The quadrupole moment Θ_xx of FOCl from energy bounds alone

FOCl lies in the yz plane, with z pointing from O to Cl and F on the +y side. It has F–O = 1.42 Å, O–Cl = 1.71 Å and ∠FOCl = 107°. Ĥ is the Coulomb Hamiltonian of 20 electrons (14 more are frozen) in 12 orbitals: 7a′² 8a′² 9a′² 2a″² 10a′² 11a′² 3a″² 12a′² 13a′² 4a″² of Hartree–Fock (RHF) in cc-pVDZ, and the 2 virtual combinations closest to the STO-3G space. Its rounded integrals define a finite-basis problem, not the continuum one. Energies are in mEh, with totals counted from E(RHF) = −633.587 Eh. The Fock levels are 7a′ −1679 (74% on F), 8a′ −1367 (55% on O), 9a′ −1084 (73% on Cl), 2a″ −759 (59% on F), 10a′ −746 (65% on F), 11a′ −722 (48% on F), 3a″ −611, 12a′ −596 (41% on O), 13a′ −511 (91% on Cl), 4a″ −482 (74% on Cl), 14a′ 129 (52% on Cl) and 15a′ 241 (57% on O). Percentages are uncertified weights of orbitals on atoms and, below, of vectors in excitations i → a of the RHF determinant (only the largest are listed).

ψ is the lowest of 924 ¹A′ states (in Cs), and A is the quadrupole moment Θ_xx, ½Σq(3x² − r²) over all charges q, about the centre of nuclear charge (in ea₀²). Operators are projected on these states. Enclose ⟨A⟩ in ψ from the concavity of the lowest energy of Ĥ + λA, using a sharp floor under the second level and these trial states, found anew at each λ in fixed orbitals: Ritz vectors in the Hartree–Fock determinant's Krylov spaces. Bounds are rounded outwards. Widths are taken from the printed bounds; other table entries, intermediate steps and diagnostics use unrounded values.

As exceptions, the worked example's bounds on ⟨A⟩, its δ, each λ* and ratios quoted in the text come from the printed numbers. The Ritz bound U is rounded up, and Temple's L down.

Shell by shell, RHF gives −49.873 (nuclei and frozen electrons) + 2×3.114 (7a′) + 2×1.824 (8a′) + 2×2.280 (9a′) + 2×2.137 (2a″) + 2×3.703 (10a′) + 2×3.305 (11a′) + 2×1.578 (3a″) + 2×3.099 (12a′) + 2×2.842 (13a′) + 2×0.697 (4a″) ≈ −0.71. A's spectrum lies between A₋ = −12.6 and A₊ = 7.7. With ψ as a trial state, the lowest ¹A′ level of Ĥ + λ(A + 0.7) obeys E₀(λ) ≤ E₀(0) + λ(⟨A⟩ + 0.7). So ⟨A⟩ is enclosed by a Ritz bound U ≥ E₀(0) and Temple's L = E − σ²/(β − E) ≤ E₀(±λ), where E and σ are a trial state's mean energy and spread. β is the second level (at λ = 0, 80% 13a′ → 14a′) rounded down, and is proved by an untimed Cholesky factorization after lifting the lowest state. λ is in mEh per ea₀².

Krylov 6 (6 functions) has U = −105.27. At λ = 10, L = −108.041 − 19.030²/(141 + 108.041) ≈ −109.50, so ⟨A⟩ ≥ −0.7 + (−109.50 + 105.27)/10 ≈ −1.13. At λ = −10, L = −104.230 − 18.969²/(153 + 104.230) ≈ −105.63, so ⟨A⟩ ≤ −0.7 + (−105.27 + 105.63)/10 ≈ −0.66.
λ | E | σ | β | L | ⟨A⟩
−50 | −116.95 | 21.3 | 139 | −118.73 | ≤ −0.43
−20 | −104.89 | 19.1 | 157 | −106.28 | ≤ −0.64
−10 | −104.23 | 19.0 | 153 | −105.63 | ≤ −0.66
−5 | −104.54 | 19.0 | 150 | −105.96 | ≤ −0.56
−2 | −104.93 | 19.0 | 149 | −106.35 | ≤ −0.16
0 | −105.28 | 19.0 | 148 | −106.71 | –
2 | −105.69 | 19.0 | 146 | −107.13 | ≥ −1.63
5 | −106.44 | 19.0 | 144 | −107.89 | ≥ −1.23
10 | −108.04 | 19.0 | 141 | −109.50 | ≥ −1.13
20 | −112.53 | 19.1 | 133 | −114.02 | ≥ −1.14
50 | −136.34 | 19.8 | 99 | −138.01 | ≥ −1.36

Summed over excited states, the uncertified curvature −E₀″(0) is χ = 2×1.34²/763 (24% 11a′ → 15a′) + 2×0.631²/797 (15% 12a′ 13a′ → 14a′ 15a′) + 2×0.622²/831 (11% 9a′ → 15a′) + 2×0.630²/846 (8.0% 2a″ 3a″ 12a′ → 14a′ 15a′²) + … ≈ 0.0172. If the uncertainty δ = U − L(0) = 1.44 and χ stayed constant, ±λ would give a width of 2δ/λ + χλ, which is least, 0.45, at λ* = √(2.88/0.0172) ≈ 13. Of the actual 0.47, rounding aside, about 50% comes from the errors of L, 38% from curvature and the rest from the error of U.

For each trial space, trying round λ in a range set by λ*, the excitation gap and A's spread, and with the width in units of 0.177, the distance from RHF's −0.714 to the uncertified true −0.891:
trial | dimension | ms each | δ | λ* | best λ tried | lower | upper | width
RHF | 1 | <0.1 | 1000 | 340 | ±50 | A₋ | A₊ | 110
Krylov 2 | 2 | 2 | 120 | 120 | ±50 | −5.3 | 2.3 | 43
Krylov 4 | 4 | 3 | 9.1 | 33 | ±20 | −1.7 | −0.3 | 7.9
Krylov 6 | 6 | 5 | 1.4 | 13 | ±10 | −1.13 | −0.66 | 2.7
Krylov 8 | 8 | 7 | 0.36 | 6.5 | ±5 | −1.01 | −0.77 | 1.4
Krylov 12 | 12 | 9 | 0.011 | 1.1 | ±1 | −0.911 | −0.871 | 0.23
Krylov 16 | 16 | 12 | 0.00036 | 0.20 | ±0.2 | −0.8944 | −0.8873 | 0.040

From Krylov 6 to Krylov 16, δ shrinks 3900-fold and the width 66-fold. The RHF value, −0.71392, is first excluded by Krylov 8, and Krylov 16 proves that correlation in this space lowers ⟨A⟩ by 0.1733 to 0.1805 ea₀². ⟨A⟩ is negative, as Krylov 4 is the first to prove. Of the uncertified shift, −0.177, changes of occupation (chiefly 10a′ −0.017, 11a′ −0.074, 12a′ −0.047, 14a′ +0.080 and 15a′ +0.090) supply −0.135. The other −0.042 is off-diagonal, A_pq times the density matrix, with its largest terms from 9a′–14a′ (2×1.44×(−0.0286) ≈ −0.082), 11a′–15a′ (2×1.24×(−0.0316) ≈ −0.078) and 10a′–12a′ (2×0.966×0.0232 ≈ 0.045).

Varying ∠FOCl, with new orbitals but λ kept near its best value above, Krylov 16 gives:
∠FOCl | RHF value | β − U | δ | λ | lower | upper
90° | −0.7 | 242 | 0.00013 | ±0.2 | −0.8606 | −0.8569
107° | −0.71 | 254 | 0.00036 | ±0.2 | −0.8944 | −0.8873
120° | −0.75 | 237 | 0.0014 | ±0.5 | −0.939 | −0.921
140° | −0.92 | 179 | 0.012 | ±1 | −1.086 | −1.030
160° | −1.33 | 109 | 0.24 | ±1 | −1.54 | −1.01

So ⟨A⟩ falls at each step up to 140°.